Lower bounds from smaller clusters, for a negative biexciton with hole mass 10 and electron masses 3, 1 and 1 in a plane

Five point charges move in a continuous plane, with H = Σ pᵢ²/2mᵢ + Σᵢ<ⱼ qᵢqⱼ/rᵢⱼ and ħ = 1. Particles 1 to 5 have charges +1, +1, −1, −1, −1 and masses 10, 10, 3, 1, 1. E is the bottom of the spectrum, at zero total momentum, with identical particles symmetric in space. Labels such as 13 name groups of particles. Bound E by splitting H.

Bounds are rounded outwards (lower ones down, upper ones up). Gaps, and percentages of them, come from the printed numbers.

If H is split into pieces, E is at least the sum of their ground energies. An attraction −g/r with kinetic energy νk²/2, where the momentum k is conjugate to the separation, has the ground energy −2g²/ν. An isolated pair has ν = 1/mᵢ + 1/mⱼ:
attracting pairs | g | ν | energy alone
13, 23 | 1 | 13/30 | −60/13
14, 15, 24, 25 | 1 | 1.1 | −20/11

Drop the repulsions (12, 34, 35, 45) and divide each particle's kinetic energy equally among its attractions. Rounded down, the pairs get ν₁₃ = ν₂₃ = 0.2; ν₁₄ = ν₁₅ = ν₂₄ = ν₂₅ = 8/15, so E ≥ −2[2 × 1/0.2 + 4 × 1/(8/15)] = −35.000. Better, particle 1 gives all to 13; 2 gives all to 23; 3 gives 0.5 to 13 and 0.5 to 23; 4 gives 0.5 to 14 and 0.5 to 24; 5 gives 0.5 to 15 and 0.5 to 25. Then ν₁₃ = ν₂₃ = 4/15; ν₁₄ = ν₁₅ = ν₂₄ = ν₂₅ = 0.5, and E ≥ −2[2 × 1/(4/15) + 4 × 1/0.5] = −31.000.

At zero total momentum p₁ can be eliminated, and any combination Σcₙpₙ with cⱼ − cᵢ = 1 (and c₁ = 0) is conjugate to the separation of i and j. A semidefinite program picks
k₁₃ = 0.48p₂ + p₃ + 0.3p₄ + 0.3p₅, ν₁₃ = 0.328
k₁₄ = 0.14p₂ + 0.09p₃ + p₄ + 0.09p₅, ν₁₄ = 0.603
k₁₅ = 0.14p₂ + 0.09p₃ + 0.09p₄ + p₅, ν₁₅ = 0.603
k₂₃ = −0.48p₂ + 0.52p₃ − 0.18p₄ − 0.18p₅, ν₂₃ = 0.328
k₂₄ = −0.14p₂ − 0.05p₃ + 0.86p₄ − 0.05p₅, ν₂₄ = 0.603
k₂₅ = −0.14p₂ − 0.05p₃ − 0.05p₄ + 0.86p₅, ν₂₅ = 0.603
To three decimals, Σνk² is 0.198p₂² + 0.429p₃² + 1.096p₄² + 1.096p₅² + 0.198p₂·p₃ + 0.198p₂·p₄ + 0.198p₂·p₅ + 0.205p₃·p₄ + 0.205p₃·p₅ + 0.194p₄·p₅, and twice the kinetic energy is 0.2p₂² + 0.433p₃² + 1.1p₄² + 1.1p₅² + 0.2p₂·p₃ + 0.2p₂·p₄ + 0.2p₂·p₅ + 0.2p₃·p₄ + 0.2p₃·p₅ + 0.2p₄·p₅. Unrounded, the latter minus the former is positive semidefinite. So E ≥ −2[2 × 1/0.328 + 4 × 1/0.603] ≥ −25.463.

A triple can also keep part of a repulsion. Each takes a positive part of the kinetic form, which fixes its three ν (rounded here, with their shares of the isolated values; the rest of each is spent in triples that lack that pair). Its energy is at least inf (hφ)/φ for its Hamiltonian h and any φ > 0 (Barta). Here log φ is a polynomial of 255 terms in compactified distances, and Bernstein expansions verify the infimum. With optimized shares:
134 (and likewise 135, 234, 235): potential −0.25/r₁₃ − 0.47/r₁₄ + 0.5/r₃₄, with ν₁₃ = 0.09159 (21%), ν₁₄ = 0.32349 (29%), ν₃₄ = 0.12339 (9.3%). Its pair 14 alone would have −1.366, and the triple is above −1.3870.
145 (and likewise 245): potential −0.4/r₁₄ − 0.4/r₁₅ + 0.5/r₄₅, with ν₁₄ = 0.2715 (25%), ν₁₅ = 0.2715 (25%), ν₄₅ = 0.2518 (13%). Its pair 14 alone would have −1.179, and the triple is above −1.1936.
123: potential −0.5/r₁₃ − 0.5/r₂₃ + 0.74/r₁₂, with ν₁₃ = 0.2166 (50%), ν₂₃ = 0.2166 (50%), ν₁₂ = 0.0042 (2.1%). Its pair 13 alone would have −2.308, and the triple is above −2.3212.
124 (and likewise 125): potential −0.13/r₁₄ − 0.13/r₂₄ + 0.13/r₁₂, with ν₁₄ = 0.1403 (13%), ν₂₄ = 0.1403 (13%), ν₁₂ = 0.0004 (0.20%). Its pair 14 alone would have −0.2409, and the triple is above −0.3324.
So E ≥ −4 × 1.3870 − 2 × 1.1936 − 2.3212 − 2 × 0.3324 ≥ −10.922.

From above, 300 correlated Gaussians give E ≤ −7.560, in ball arithmetic. Relative to that energy:
pieces | E ≥ | gap | seconds
pairs, equal shares | −35.000 | 363% | –
pairs, tuned shares | −31.000 | 310% | –
pairs, mixed momenta | −25.463 | 237% | 0.04
triples | −10.922 | 44% | 140
Thus −10.922 ≤ E ≤ −7.560, from the row for triples. Triples close 81% of the gap that pairs leave.

The rest is uncertified. The triples' own trial energies add up to −10.787, so up to about 4.0% of their gap comes from bounding them, and the rest from the splitting. With the repulsions dropped, the best triples would give about −23.9. In the Gaussian state the repulsion is 3.24 (12), 3.92 (34, 35) and 1.18 (45), or 47% of the pairs' gap of 17.903. Each triple's mean in that state exceeds its bound. The last column is the loss, relative to |E|, of the best splitting without that triple and its copies.
triple | mean | excess, over all copies | loss without it
134 (×4) | −0.9576 | 1.7176 | 47%
145 (×2) | −0.8054 | 0.7764 | 14%
123 | −1.9995 | 0.3217 | 34%
124 (×2) | −0.0598 | 0.5452 | 6.8%

The relaxations' optimal ⟨1/r⟩, beside the Gaussian state's:
pairs | coupling | pairs' optimum | triples' optimum | Gaussians
12 | +1 | dropped | 1.6 | 3.24
13, 23 | −1 | 12.2 | 5.8 | 6.85
14, 15, 24, 25 | −1 | 6.63 | 3.3 | 2.44
34, 35 | +1 | dropped | 0.58 | 1.96
45 | +1 | dropped | 0.66 | 1.18